Ising model on the two-layer bcc(110) film, with J₁, J₁′, W and h

The infinite two-layer bcc(110) film consists of the integer points (x, y, z) with z = 0 or 1 and x + y + z even, with metric R² = x² + 2y² + 2z². Each site has a spin σ = ±1, and H = Σ J σᵢσⱼ + Σ W σᵢσⱼσₖ − Σ h σᵢ, counting each pair once, with couplings labelled by symmetry class. W acts on every image of the triangle (0,0,0), (1,1,0), (1,0,1) (4 per site).

class | R² | example | pairs per site
1 | 3 | (0,0,0) to (1,1,0), Δz = 0 | 2
1′ | 3 | (0,0,0) to (1,0,1), Δz = ±1 | 1

Bound the ground-state energy per site, E₀, for (J₁, J₁′, W, h) = (3, −1, 1, 18), (−3, 2, −1, 1) and (5, 2, 1, 2).

With spatial averages M = ⟨σ⟩, C = ⟨σᵢσⱼ⟩ and T = ⟨σᵢσⱼσₖ⟩, the energy per site is E = 2J₁C₁ + J₁′C₁′ + 4WT − hM. An inequality that holds in every state of a small cluster can be averaged over all the cluster's symmetry images. That makes it a linear constraint on these moments in any configuration, periodic or not. Below, a, b, c, … are the values on a cluster's sites, in order, and brackets give the classes of their pairs. Each step adds a constraint that the last optimum violates, and minimizes E again. The steps were picked from a wider search, with the final certificate known.

For (3, −1, 1, 18), E = −18M + 6C₁ − C₁′ + 4T. Term by term, E ≥ −29 at the moments (M, C₁, C₁′, T) = (1, −1, 1, −1).
On the pair a (0,0,0), b (1,1,0) [in class 1], L₁ = ⟨(1−a)(1−b)⟩ = 1 − 2M + C₁ ≥ 0. It was −2 at the last optimum; now linear programming gives E ≥ −17 at (1, 1, 1, −1).
On the triangle a (0,0,0), b (1,1,0), c (1,0,1) [ac in class 1′; abc in T], ⟨(1−a)(1−b)(1+c) + (1+a)(1−b)(1−c)⟩ = 2 − 2M − 2C₁′ + 2T, so L₂ = 1 − M − C₁′ + T ≥ 0. It was −2; now E ≥ −15 at (1, 1, −1, −1).
On (0,0,0), (1,0,1) [in class 1′], L₃ = ⟨(1−a)(1−b)⟩ = 1 − 2M + C₁′ ≥ 0. It was −2; now E ≥ −35/3 at (1/3, −1/3, −1/3, −1).
On the tetrahedron a (0,0,0), b (1,1,0), c (1,0,1), d (0,1,1), add these lines, whose means follow the arrows:
  ab + cd → 2C₁
  abc + abd + acd + bcd → 4T
Over 2⁴ states the least sum is −2, so L₄ = 1 + C₁ + 2T ≥ 0. It was −4/3; now E ≥ −11 at (1/2, 0, 0, −1/2).
The certificate is E + 11 = (11/2)L₁ + 3L₂ + 2L₃ + (1/2)L₄, in which no term is negative. From above, a search of periodic cells suggests σ = −1 only where 2x + z ≡ 0 mod 4 (4-site cell). Per cell 4 of 8 and 2 of 4 pairs are antiparallel, which matches the optimum, so E₀ = −11.
Relative to the ordering energy (a uniformly random configuration’s energy minus this one’s), 11, the gap went 164%, 55%, 36%, 6.1%, 0, and dropping one constraint reopens it to 91% (L₁), 55% (L₂), 36% (L₃) or 6.1% (L₄). For general couplings the multipliers are (12J₁ − 2J₁′ − 12W + h)/8 on L₁, (4W + h − 4J₁ − 2J₁′)/4 on L₂, (2J₁′ + 4W + h − 4J₁)/4 on L₃ and (4J₁ + 2J₁′ + 12W − h)/8 on L₄. Varying h alone, the proof holds for 10 ≤ h ≤ 22. Below 10 the structure is beaten by σ = −1 only where y ≡ 0 mod 2 (4-site cell), with moments (0, −1, 1, 0). Above 22 it is beaten by σ = +1 everywhere, with moments (1, 1, 1, 1).

For (−3, 2, −1, 1), E = −M − 6C₁ + 2C₁′ − 4T. With L₁ to L₄, E ≥ −12 at (0, 1, −1, 1).
On (0,0,0), (1,1,0), (1,0,1) [ab in class 1; abc in T], ⟨(1−a)(1+b)(1+c) + (1+a)(1−b)(1+c)⟩ = 2 + 2M − 2C₁ − 2T, so L₅ = 1 + M − C₁ − T ≥ 0. It was −1; now E ≥ −9 at (1, 1, 1, 1).
The certificate is E + 9 = 2L₃ + 3L₅ + 3(1 − C₁) + (1 − T). Take σ = +1 everywhere. Per cell 0 of 4 and 0 of 2 pairs are antiparallel, which matches the optimum, so E₀ = −9.
Relative to the ordering energy, 9, the gap went 33%, 0, and dropping one constraint reopens it to 44% (L₃) or 33% (L₅). As M = 1 + L₅ − (1 − C₁) − (1 − T), and M ≤ 1 always, any configuration within ε of E₀ has 1 − ε ≤ M ≤ 1.

For (5, 2, 1, 2), E = −2M + 10C₁ + 2C₁′ + 4T. With L₁ to L₅, E ≥ −12 at (0, −1, −1, 0).
The certificate is E + 12 = L₁ + 2L₄ + 7(1 + C₁) + 2(1 + C₁′). Take σ = −1 only where x ≡ 0 mod 2 (4-site cell). Per cell 8 of 8 and 4 of 4 pairs are antiparallel, which matches the optimum, so E₀ = −12.
Relative to the ordering energy, 12, dropping one constraint reopens the gap to 33% (L₄). Dropping just L₁ costs nothing. For general couplings the multipliers are h/2 on L₁, 2W on L₄, (4J₁ − 4W − h)/2 on (1 + C₁) and J₁′ on (1 + C₁′). Varying h alone, the proof holds for 0 ≤ h ≤ 16.

The searches whose results were kept took 0.6 s.